Building Bazley's bound for ¹A₁′, ³E₁′ and ¹E₁′ in two electrons on six charges 1/3 (centred pentagon, R = 5 bohr)

Two electrons move in the continuum around fixed point charges: X(2), X(3), X(4), X(5) and X(6) go round a regular pentagon, at a distance R from X(1) at its centre, where R = 5. In atomic units Ĥ = h₁ + h₂ + 1/r₁₂, with h = −∇²/2 − (1/3)/r_X(1) − (1/3)/r_X(2) − (1/3)/r_X(3) − (1/3)/r_X(4) − (1/3)/r_X(5) − (1/3)/r_X(6). Energies omit the Coulomb energy among the centres, 5·(1/9)/5 + 5·(1/9)/5.878 + 5·(1/9)/9.511 ≈ 0.264. The point group is D5h, with X(1) at (0, 0, 0) and X(2) at (5.00, 0, 0) and the others placed by symmetry. In each of the sectors ¹A₁′ (totally symmetric), ³E₁′ (transforming like x) and ¹E₁′, the levels are E₀ ≤ E₁ ≤ …, with each multiplet counted once. Which configurations carry the lower bound on E₀?

Bounds are rounded outwards (lower ones down, upper ones up), and M's diagonal is rounded up with a margin. Gaps and percentages come from the printed numbers.

The states of h below −0.092 are counted by the eigenvalues above 1 of its Birman–Schwinger kernel. Expanding that in 1224 Sturmians, with a bound on the rest, shows that eigenvalue number 29 is at most 0.982, so there are only 28: 5×a₁′ + 4×e₁′ + 3×a₂″ + 3×e₂′ + 2×e₁″ + e₂″. Gaussian orbitals |i⟩ approximate those, and e₂′ + e₁′ + a₁′ + e₁″ more, marked °, allow for correlation. Bounds on their residuals prove h ≥ Σ eᵢ|i⟩⟨i| − 0.092(1 − P), where P projects on all 35. These are the main ones used below, with their radius about the centre of charge, their mean inverse distance from each kind of centre (which shows where they sit) and their e:

orbital | √⟨r²⟩ | ⟨1/r_X(1)⟩ | ⟨1/r_X(2)⟩ | e
1a₁′ | 3.84 | 0.40 | 0.20 | −0.3826
1e₁′ | 5.42 | 0.22 | 0.21 | −0.2981
1a₂″ | 5.81 | 0.21 | 0.16 | −0.2328
2a₁′ | 6.43 | 0.30 | 0.18 | −0.2297
1e₂′ | 6.5 | 0.18 | 0.20 | −0.2247
1e₁″ | 7.8 | 0.15 | 0.14 | −0.1713
3a₁′ | 8.1 | 0.15 | 0.13 | −0.1677
2e₁′ | 10 | 0.14 | 0.12 | −0.1535
2a₂″ | 11 | 0.13 | 0.10 | −0.1345
3e₁′ | 10 | 0.11 | 0.11 | −0.1170
4e₁′ | 16 | 0.09 | 0.08 | −0.0970
5e₁′° | 9.9 | 0.23 | 0.17 | −0.0589
6a₁′° | 10 | 0.26 | 0.14 | −0.0520

Without repulsion a configuration has its bare energy, the sum of its e. A state with an electron outside P is only known to lie above −0.3826 − 0.092 = −0.4746, a ceiling on every bound from these orbitals. Bazley's projection restores part of the repulsion: by Cauchy–Schwarz, 1/r₁₂ is at least the operator that is (Q r₁₂ Q)⁻¹ on a set Q of configurations and 0 elsewhere, so that replacement lowers every level. A bound is set either by an eigenvalue of the matrix inside Q or by something left outside. Q starts from the lowest configuration. Each later step adds the lowest one outside if that holds the bound down, and otherwise the one that gains most at that step. The first few give a certificate: with their bare energies D on a diagonal and a rounded matrix M ≥ Q r₁₂ Q, completing squares in D + M⁻¹ − x leaves as many negative ones as there are eigenvalues below x. That is done with the exact M⁻¹ and shown rounded, without terms under 0.0005, and rounding M and x can leave it a little below the table's row for the same configurations. The conclusions use each table's last row, and not these short certificates.

¹A₁′ has 6·7/2 (a₁′⊗a₁′) + 5·6/2 (e₁′⊗e₁′) + 3·4/2 (a₂″⊗a₂″) + 4·5/2 (e₂′⊗e₂′) + 3·4/2 (e₁″⊗e₁″) + 1·2/2 (e₂″⊗e₂″) = 59 configurations. From above, 128 correlated Gaussians give −0.5688, which leaves 0.1964 to recover from bare (1a₁′)².

added to Q | its bare energy | bound set by | E₀ ≥ | recovered
(1a₁′)² | −0.3826 − 0.3826 = −0.7652 | 1a₁′ 2a₁′ | −0.6123 | 77.9%
1a₁′ 2a₁′ | −0.3826 − 0.2297 = −0.6123 | (1e₁′)² | −0.5962 | 86.0%
(1e₁′)² | −0.2981 − 0.2981 = −0.5962 | Q's matrix | −0.5712 | 98.8%
(1a₂″)² | −0.2328 − 0.2328 = −0.4656 | Q's matrix | −0.5708 | 99.0%
1a₂″ 2a₂″ | −0.2328 − 0.1345 = −0.3673 | Q's matrix | −0.5707 | 99.0%
1a₁′ 6a₁′° | −0.3826 − 0.0520 = −0.4346 | Q's matrix | −0.5706 | 99.1%
1a₁′ 3a₁′ | −0.3826 − 0.1677 = −0.5503 | Q's matrix | −0.5705 | 99.1%
all 59 |  | Q's matrix | −0.5701 | 99.3%

For the first four, with x = −0.572:

rows of M | rows of M⁻¹, to four decimals | diagonal of D + M⁻¹ − x
4.98  −1.51  1.29  −0.49 | 0.2235  0.0429  −0.0322  0.0139 | 0.0303
−1.51  6.60  −1.61  0.17 | 0.0429  0.1691  0.0317  −0.0014 | 0.1288
1.29  −1.61  6.85  0.09 | −0.0322  0.0317  0.1596  −0.0047 | 0.1354
−0.49  0.17  0.09  7.56 | 0.0139  −0.0014  −0.0047  0.1333 | 0.2397

The quadratic form is about 0.240(v₄ + 0.058v₁ − 0.006v₂ − 0.020v₃)² + 0.135(v₃ − 0.236v₁ + 0.234v₂)² + 0.121(v₂ + 0.416v₁)² + 0.0010v₁². Outside Q nothing is below 1a₁′ 3a₁′ at −0.5503, so E₀ ≥ −0.572, against the table's −0.5708. Ignoring everything outside Q, (1a₁′)² alone, with its own ⟨r₁₂⟩, would give the false −0.7652 + 1/4.961 ≈ −0.564. Using only M's diagonal would give −0.564, which is 0.0048 above the upper bound.

³E₁′ has 6·5 (a₁′⊗e₁′) + 5·4 (e₁′⊗e₂′) + 3·3 (a₂″⊗e₁″) + 4·3/2 (e₂′⊗e₂′) + 3·1 (e₁″⊗e₂″) = 68 configurations. From above, 128 correlated Gaussians give −0.5366, which leaves 0.1441 to recover from bare 1a₁′ 1e₁′.

added to Q | its bare energy | bound set by | E₀ ≥ | recovered
1a₁′ 1e₁′ | −0.3826 − 0.2981 = −0.6807 | Q's matrix | −0.5394 | 98.1%
1e₁′ 2a₁′ | −0.2981 − 0.2297 = −0.5278 | Q's matrix | −0.5389 | 98.4%
1e₁′ 1e₂′ | −0.2981 − 0.2247 = −0.5228 | Q's matrix | −0.5386 | 98.6%
1a₂″ 1e₁″ | −0.2328 − 0.1713 = −0.4041 | Q's matrix | −0.5384 | 98.8%
1a₁′ 4e₁′ | −0.3826 − 0.0970 = −0.4796 | Q's matrix | −0.5383 | 98.8%
1a₁′ 5e₁′° | −0.3826 − 0.0589 = −0.4415 | Q's matrix | −0.5382 | 98.9%
2a₁′ 2e₁′ | −0.2297 − 0.1535 = −0.3832 | Q's matrix | −0.5382 | 98.9%
all 68 |  | Q's matrix | −0.5376 | 99.3%

For the first three, with x = −0.54:

rows of M | rows of M⁻¹, to four decimals | diagonal of D + M⁻¹ − x
7.08  −1.61  −1.06 | 0.1498  0.0265  0.0171 | 0.0091
−1.61  8.50  0.92 | 0.0265  0.1239  −0.0109 | 0.1361
−1.06  0.92  7.88 | 0.0171  −0.0109  0.1305 | 0.1477

The quadratic form is about 0.148(v₃ + 0.116v₁ − 0.074v₂)² + 0.135(v₂ + 0.205v₁)² + 0.0014v₁². Outside Q nothing is below 1a₁′ 2e₁′ at −0.5361, so E₀ ≥ −0.54, against the table's −0.5386.

¹E₁′ has 6·5 (a₁′⊗e₁′) + 5·4 (e₁′⊗e₂′) + 3·3 (a₂″⊗e₁″) + 4·5/2 (e₂′⊗e₂′) + 3·1 (e₁″⊗e₂″) + 1·2/2 (e₂″⊗e₂″) = 73 configurations. From above, 128 correlated Gaussians give −0.4940, which leaves 0.1867 to recover from bare 1a₁′ 1e₁′.

added to Q | its bare energy | bound set by | E₀ ≥ | recovered
1a₁′ 1e₁′ | −0.3826 − 0.2981 = −0.6807 | 1a₁′ 2e₁′ | −0.5361 | 77.5%
1a₁′ 2e₁′ | −0.3826 − 0.1535 = −0.5361 | 1e₁′ 2a₁′ | −0.5278 | 81.9%
1e₁′ 2a₁′ | −0.2981 − 0.2297 = −0.5278 | 1e₁′ 1e₂′ | −0.5228 | 84.6%
1e₁′ 1e₂′ | −0.2981 − 0.2247 = −0.5228 | 1a₁′ 3e₁′ | −0.4996 | 97.0%
1a₁′ 3e₁′ | −0.3826 − 0.1170 = −0.4996 | Q's matrix | −0.4965 | 98.7%
1a₂″ 1e₁″ | −0.2328 − 0.1713 = −0.4041 | Q's matrix | −0.4962 | 98.8%
1a₁′ 5e₁′° | −0.3826 − 0.0589 = −0.4415 | Q's matrix | −0.4960 | 98.9%
1e₁′ 3a₁′ | −0.2981 − 0.1677 = −0.4658 | Q's matrix | −0.4960 | 98.9%
all 73 |  | Q's matrix | −0.4955 | 99.2%

For the first five, with x = −0.498:

rows of M | rows of M⁻¹, to four decimals | diagonal of D + M⁻¹ − x
5.25  −1.36  0.00  −1.35  −0.13 | 0.2064  0.0265  −0.0030  0.0350  0.0028 | 0.0237
−1.36  9.95  −0.93  0.46  −0.49 | 0.0265  0.1061  0.0154  −0.0045  0.0059 | 0.0680
0.00  −0.93  6.92  1.32  −0.30 | −0.0030  0.0154  0.1521  −0.0277  0.0058 | 0.1223
−1.35  0.46  1.32  7.70  0.27 | 0.0350  −0.0045  −0.0277  0.1412  −0.0042 | 0.1164
−0.13  −0.49  −0.30  0.27  10.42 | 0.0028  0.0059  0.0058  −0.0042  0.0966 | 0.0950

The quadratic form is about 0.122(v₃ − 0.025v₁ + 0.126v₂ − 0.227v₄ + 0.047v₅)² + 0.110(v₄ + 0.312v₁ − 0.010v₂ − 0.027v₅)² + 0.0946(v₅ + 0.041v₁ + 0.054v₂)² + 0.0657(v₂ + 0.410v₁)² + 0.0017v₁². Outside Q nothing is below 1a₁′ 4e₁′ at −0.4796, so E₀ ≥ −0.498, against the table's −0.4965. Ignoring everything outside Q, 1a₁′ 1e₁′ alone, with its own ⟨r₁₂⟩, would give the false −0.6807 + 1/5.243 ≈ −0.490. Using only M's diagonal would give −0.490, which is 0.0040 above the upper bound.

Taking out of the full Q every configuration with an orbital of one symmetry lowers the bounds by:

orbitals | ¹A₁′ | ³E₁′ | ¹E₁′
a₁′ | 0.1951 (to bare (1a₁′)²) | 0.1431 (to bare 1a₁′ 1e₁′) | 0.1852 (to bare 1a₁′ 1e₁′)
e₁′ | 0.0261 (to bare (1e₁′)²) | 0.1431 (to bare 1a₁′ 1e₁′) | 0.1852 (to bare 1a₁′ 1e₁′)
e₂′ | 0.0001 | 0.0005 | 0.0273 (to bare 1e₁′ 1e₂′)
a₂″ | 0.0006 | 0.0003 | 0.0005
e₁″ | 0.0001 | 0.0003 | 0.0005
e₂″ | under 0.0001 | under 0.0001 | under 0.0001

The full bounds took 38 s. In the vector that attains each (uncertified), the slack comes from the projected repulsion and from replacing h by e. Those two parts reach from the unrounded bound up to that vector's own true energy, and so need not add up to the gap to the Gaussians' upper bound. That gap is also given relative to the ionization energy (the ion's ground energy, from a separate trial function, less this level's upper bound: −0.382 + 0.568 = 0.186 for ¹A₁′, −0.382 + 0.536 = 0.154 for ³E₁′, −0.382 + 0.494 = 0.112 for ¹E₁′).

sector | leading weights | true − projected repulsion | ⟨h₁ + h₂⟩ − bare | gap
¹A₁′ | (1a₁′)² 0.751, 1a₁′ 2a₁′ 0.145, (1e₁′)² 0.095 | 0.1565 − 0.1547 = 0.0018 | 0.0004 | 0.0013 (0.70%)
³E₁′ | 1a₁′ 1e₁′ 0.910, 1e₁′ 2a₁′ 0.044, 1a₁′ 2e₁′ 0.023 | 0.1300 − 0.1292 = 0.0008 | 0.0005 | 0.0010 (0.65%)
¹E₁′ | 1a₁′ 1e₁′ 0.758, 1a₁′ 2e₁′ 0.146, 1e₁′ 1e₂′ 0.083 | 0.1501 − 0.1482 = 0.0019 | 0.0005 | 0.0015 (1.3%)